Bounds on the lowest ²Σ⁺, ⁴Σ⁺ and ²Π levels of BH³⁺ at R = 2 bohr

Three electrons move in the continuum around fixed nuclei: B and H are a distance R apart, where R = 2. In atomic units Ĥ = h₁ + h₂ + h₃ + 1/r₁₂ + 1/r₁₃ + 1/r₂₃, with h = −∇²/2 − 5/r_B − 1/r_H. Energies omit the nuclear repulsion, 5/2 = 2.5. The point group is C∞v, of whose rotations about the z axis only multiples of 45° are used to sort the states. In each of the sectors ²Σ⁺ (totally symmetric), ⁴Σ⁺ and ²Π (transforming like x), the levels are E₀ ≤ E₁ ≤ …, with each multiplet counted once. Enclose E₀.

Bounds are rounded outwards (lower ones and ρ down, upper ones up). Percentage gaps come from the printed numbers.

The simplest bound unites the centres. With the hydrogen-like g_A = −∇²/2 − 6/r_A, h = (5/6)g_B + (1/6)g_H, so dropping the repulsion and filling each g's shells gives at least −40.5 for doublets (1s² 2s) and −27 for quartets (1s 2s 2p). The states of h below −0.9 are counted by the eigenvalues above 1 of its Birman–Schwinger kernel. Expanding that in 1300 Sturmians, with a bound on the rest, shows that eigenvalue number 31 is at most 0.937, so there are only 30: 10×σ + 6×π + 3×δ + φ. Gaussian orbitals |i⟩ approximate those, and 6×σ + 3×π + δ more allow for correlation. Bounds on their residuals prove h ≥ Σ eᵢ|i⟩⟨i| − 0.9(1 − P), where P projects on all 44. These are the main ones used below, with their radius about the centre of charge, their mean inverse distance from each kind of centre (which shows where they sit) and their e:

orbital | √⟨r²⟩ | ⟨1/r_B⟩ | ⟨1/r_H⟩ | e
1σ | 0.479 | 5.00 | 0.50 | −13.004
2σ | 1.09 | 1.18 | 0.79 | −3.845
1π | 1.12 | 1.26 | 0.48 | −3.601
3σ | 1.39 | 1.27 | 0.38 | −3.505
4σ | 1.9 | 0.68 | 1.26 | −2.399
2π | 2.1 | 0.60 | 0.58 | −1.922
5σ | 2.4 | 0.57 | 0.44 | −1.803
1δ | 2.1 | 0.58 | 0.40 | −1.777
3π | 2.6 | 0.58 | 0.32 | −1.705
4π | 3.1 | 0.39 | 0.43 | −1.167
1φ | 3.4 | 0.35 | 0.30 | −1.064

Without repulsion a configuration has its bare energy, the sum of its e. Bazley's projection restores part of the repulsion: by Cauchy–Schwarz, 1/r₁₂ is at least the operator that is (Q r₁₂ Q)⁻¹ on a set Q of orbital pairs and 0 elsewhere. One use of it is to split Ĥ into pairs, as half the sum of hᵢ + hⱼ + 2/rᵢⱼ. Each term is then above −15.167 (³Σ⁺) as a triplet and −20.640 (¹Σ⁺) as a singlet. That gives (3/4)(−15.167 − 20.640) ≥ −26.856 for doublets, which have on average 3/2 pairs of each kind, and (3/2)(−15.167) ≥ −22.751 for quartets, whose three pairs are all triplets. With the three projected repulsions kept together, a state with an electron outside P is only known to lie above the other two electrons' bound plus that electron's −0.9. That is a ceiling on the bounds, at −23.221 − 0.9 = −24.121 for doublets and −15.936 − 0.9 = −16.836 for quartets. With all pairs in Q, the sectors with the lowest bounds are:

sector | lowest configuration | bare | configurations | E₀ ≥
²Σ⁺ | (1σ)² 2σ | −13.004 − 13.004 − 3.845 = −29.853 | 3328 | −25.358
²Π | (1σ)² 1π | −13.004 − 13.004 − 3.601 = −29.609 | 4741 | −24.855
²Δ | (1σ)² 1δ | −13.004 − 13.004 − 1.777 = −27.785 | 3508 | ceiling
²Φ | (1σ)² 1φ | −13.004 − 13.004 − 1.064 = −27.072 | 2349 | ceiling
⁴Σ⁺ | 1σ 2σ 3σ | −13.004 − 3.845 − 3.505 = −20.354 | 1412 | −17.957
⁴Π | 1σ 2σ 1π | −13.004 − 3.845 − 3.601 = −20.450 | 2245 | −17.910
⁴Σ⁻ | 1σ (1π)² | −13.004 − 3.601 − 3.601 = −20.206 | 1076 | −17.447
⁴Δ | 1σ 2σ 1δ | −13.004 − 3.845 − 1.777 = −18.626 | 1628 | ceiling
⁴Φ | 1σ 1π 1δ | −13.004 − 3.601 − 1.777 = −18.382 | 1085 | ceiling

The next bare energies in ²Σ⁺ are (1σ)² 3σ at −29.513, (1σ)² 4σ at −28.407 and (1σ)² 5σ at −27.811. The next bare energies in ⁴Σ⁺ are 1σ 2σ 4σ at −19.248, 1σ 3σ 4σ at −18.908 and 1σ 2σ 5σ at −18.652. The next bare energies in ²Π are (1σ)² 2π at −27.930, (1σ)² 3π at −27.713 and (1σ)² 4π at −27.175. With Q limited to pairs of the lowest orbitals (34 s in all), the ceiling and the first two levels' bounds are:

orbitals | ²Σ⁺ ceiling | E₀ ≥ | E₁ ≥ | ⁴Σ⁺ ceiling | E₀ ≥ | E₁ ≥ | ²Π ceiling | E₀ ≥ | E₁ ≥
2 | −24.597 | −27.203 | −26.097 | −17.506 | −19.528 | −18.910 | −24.597 | −27.299 | −25.620
4 | −24.592 | −27.198 | −26.092 | −17.410 | −19.528 | −18.910 | −24.592 | −25.615 | −25.398
5 | −24.555 | −26.055 | −25.844 | −16.925 | −18.425 | −18.111 | −24.555 | −25.578 | −25.361
8 | −24.547 | −25.850 | −25.451 | −16.902 | −18.102 | −17.806 | −24.547 | −25.353 | −25.353
13 | −24.539 | −25.832 | −25.380 | −16.891 | −18.089 | −17.644 | −24.539 | −25.340 | −24.807
18 | −24.528 | −25.818 | −25.361 | −16.886 | −18.066 | −17.311 | −24.528 | −25.328 | −24.719
30 | −24.521 | −25.808 | −25.349 | −16.883 | −18.057 | −17.307 | −24.521 | −25.316 | −24.550
36 | −24.439 | −25.704 | −25.237 | −16.858 | −18.005 | −17.249 | −24.439 | −25.212 | −24.463
44 | −24.121 | −25.358 | −24.880 | −16.836 | −17.957 | −17.213 | −24.121 | −24.855 | −24.134

For a normalized ψ of K symmetrized correlated Gaussians, λ = ⟨Ĥ⟩ is an upper bound and r = (Ĥ − λ)ψ is the residual. If λ < ρ ≤ E₁, then (Ĥ − E₀)(Ĥ − ρ) ≥ 0, which gives Temple's E₀ ≥ λ − ‖r‖²/(ρ − λ). Even with half its kinetic energy, h is certified to stay above −27. So with T the electrons' kinetic energy and any s > 0, Ĥ + c ≥ (T + s)/2 for c = 81 + s/2. Dividing the product by Ĥ + c discounts the residual's short wavelengths, and gives the weighted bound E₀ ≥ λ − μ(ρ + c)/(ρ − λ) for a certified μ ≥ 2⟨r|(T + s)⁻¹|r⟩. Both norms are rounded up far enough to cover the rounding of λ.

²Σ⁺ has ρ = −24.88, s = 20 and c = 91:

K | λ | ‖r‖² | μ | Temple's bound | weighted bound | seconds
4 | −24.939 | 209 | 0.316 | −3567.4 | −379.074 | 0.3
8 | −25.071 | 107 | 0.106 | −585.3 | −61.766 | 0.6
16 | −25.126 | 96.1 | 0.0510 | −415.8 | −38.834 | 1.5
32 | −25.148 | 49.1 | 0.0142 | −208.4 | −28.652 | 3.7
64 | −25.155 | 27.5 | 0.00313 | −125.2 | −25.908 | 12
128 | −25.156 | 14.5 | 0.000760 | −77.7 | −25.339 | 37
256 | −25.1568 | 7.45 | 0.000119 | −52.1 | −25.1853 | 130

In the last row ρ − λ = 0.2768, so the weighted bound subtracts 0.000119·66.12/0.2768 ≤ 0.0285.

⁴Σ⁺ has ρ = −17.213, s = 20 and c = 91:

K | λ | ‖r‖² | μ | Temple's bound | weighted bound | seconds
4 | −17.676 | 134 | 0.246 | −307.1 | −56.881 | 0.3
8 | −17.836 | 90.2 | 0.112 | −162.7 | −31.102 | 0.6
16 | −17.904 | 53.0 | 0.0442 | −94.7 | −22.624 | 1.4
32 | −17.929 | 27.8 | 0.0139 | −56.8 | −19.362 | 4.1
64 | −17.936 | 19.6 | 0.00413 | −45.1 | −18.358 | 11
128 | −17.938 | 13.1 | 0.00104 | −36.1 | −18.044 | 35
256 | −17.9393 | 6.43 | 0.000191 | −26.80 | −17.9588 | 130

In the last row ρ − λ = 0.7263, so the weighted bound subtracts 0.000191·73.787/0.7263 ≤ 0.0195.

²Π has ρ = −24.134, s = 20 and c = 91 (its Gaussians also reach ²Φ, which Bazley's bound puts above −24.121):

K | λ | ‖r‖² | μ | Temple's bound | weighted bound | seconds
4 | −24.386 | 206 | 0.432 | −841.9 | −139.014 | 0.5
8 | −24.587 | 110 | 0.107 | −267.5 | −40.381 | 1
16 | −24.635 | 67.4 | 0.0293 | −159.2 | −28.546 | 2.4
32 | −24.648 | 40.9 | 0.00803 | −104.3 | −25.693 | 6.5
64 | −24.652 | 25.7 | 0.00204 | −74.3 | −24.916 | 20
128 | −24.6529 | 12.1 | 0.000517 | −48.0 | −24.7196 | 60
256 | −24.6531 | 7.64 | 0.000149 | −39.4 | −24.6723 | 220

In the last row ρ − λ = 0.5191, so the weighted bound subtracts 0.000149·66.866/0.5191 ≤ 0.0192.

Here are the lower bounds together. In brackets is each one's gap to the best upper bound, relative to the ionization energy (the ion's ground energy, from a separate trial function, less this level's upper bound: −23.032 + 25.156 = 2.124 for ²Σ⁺, −23.032 + 24.653 = 1.621 for ²Π) and the mean electron repulsion (2.145 for ⁴Σ⁺).

method | ²Σ⁺ | ⁴Σ⁺ | ²Π
united centres | −40.5 (722%) | −27 (422%) | −40.5 (978%)
bare | −29.853 (221%) | −20.354 (113%) | −29.609 (306%)
pairs | −26.856 (80%) | −22.751 (224%) | −26.856 (136%)
Bazley, 44 orbitals | −25.358 (9.5%) | −17.957 (0.83%) | −24.855 (12%)
Temple | −52.1 (1269%) | −26.80 (413%) | −39.4 (910%)
weighted | −25.1853 (1.3%) | −17.9588 (0.91%) | −24.6723 (1.2%)
E₀ ∈ | [−25.1853, −25.1568] | [−17.957, −17.9393] | [−24.6723, −24.6531]

⁴Σ⁺ − ²Σ⁺ is in [7.1998, 7.2460], and the first row whose bound on ⁴Σ⁺ proves that order is "bare". ²Π − ²Σ⁺ is in [0.4845, 0.5322], and the first row whose bound on ²Π proves that order is "Bazley, 44 orbitals". The lowest doublet is ²Σ⁺, as the same methods give ²Π ≥ −24.6723 and at least −24.121 in every other sector. The lowest quartet is ⁴Σ⁺, as the same methods give ⁴Π ≥ −17.910, ⁴Σ⁻ ≥ −17.447 and at least −16.836 in every other sector. The last trial functions have these means, which are not bounds (Σ runs over the electrons or their pairs, and equivalent centres are averaged):

state | kinetic energy | r₁₂ | Σ1/rᵢⱼ | Σ1/r_B | Σ1/r_H
²Σ⁺ | 23.315 | 1.31 | 4.215 | 10.134 | 2.018
⁴Σ⁺ | 16.195 | 1.76 | 2.145 | 6.889 | 1.834
²Π | 23.304 | 1.20 | 4.401 | 10.178 | 1.470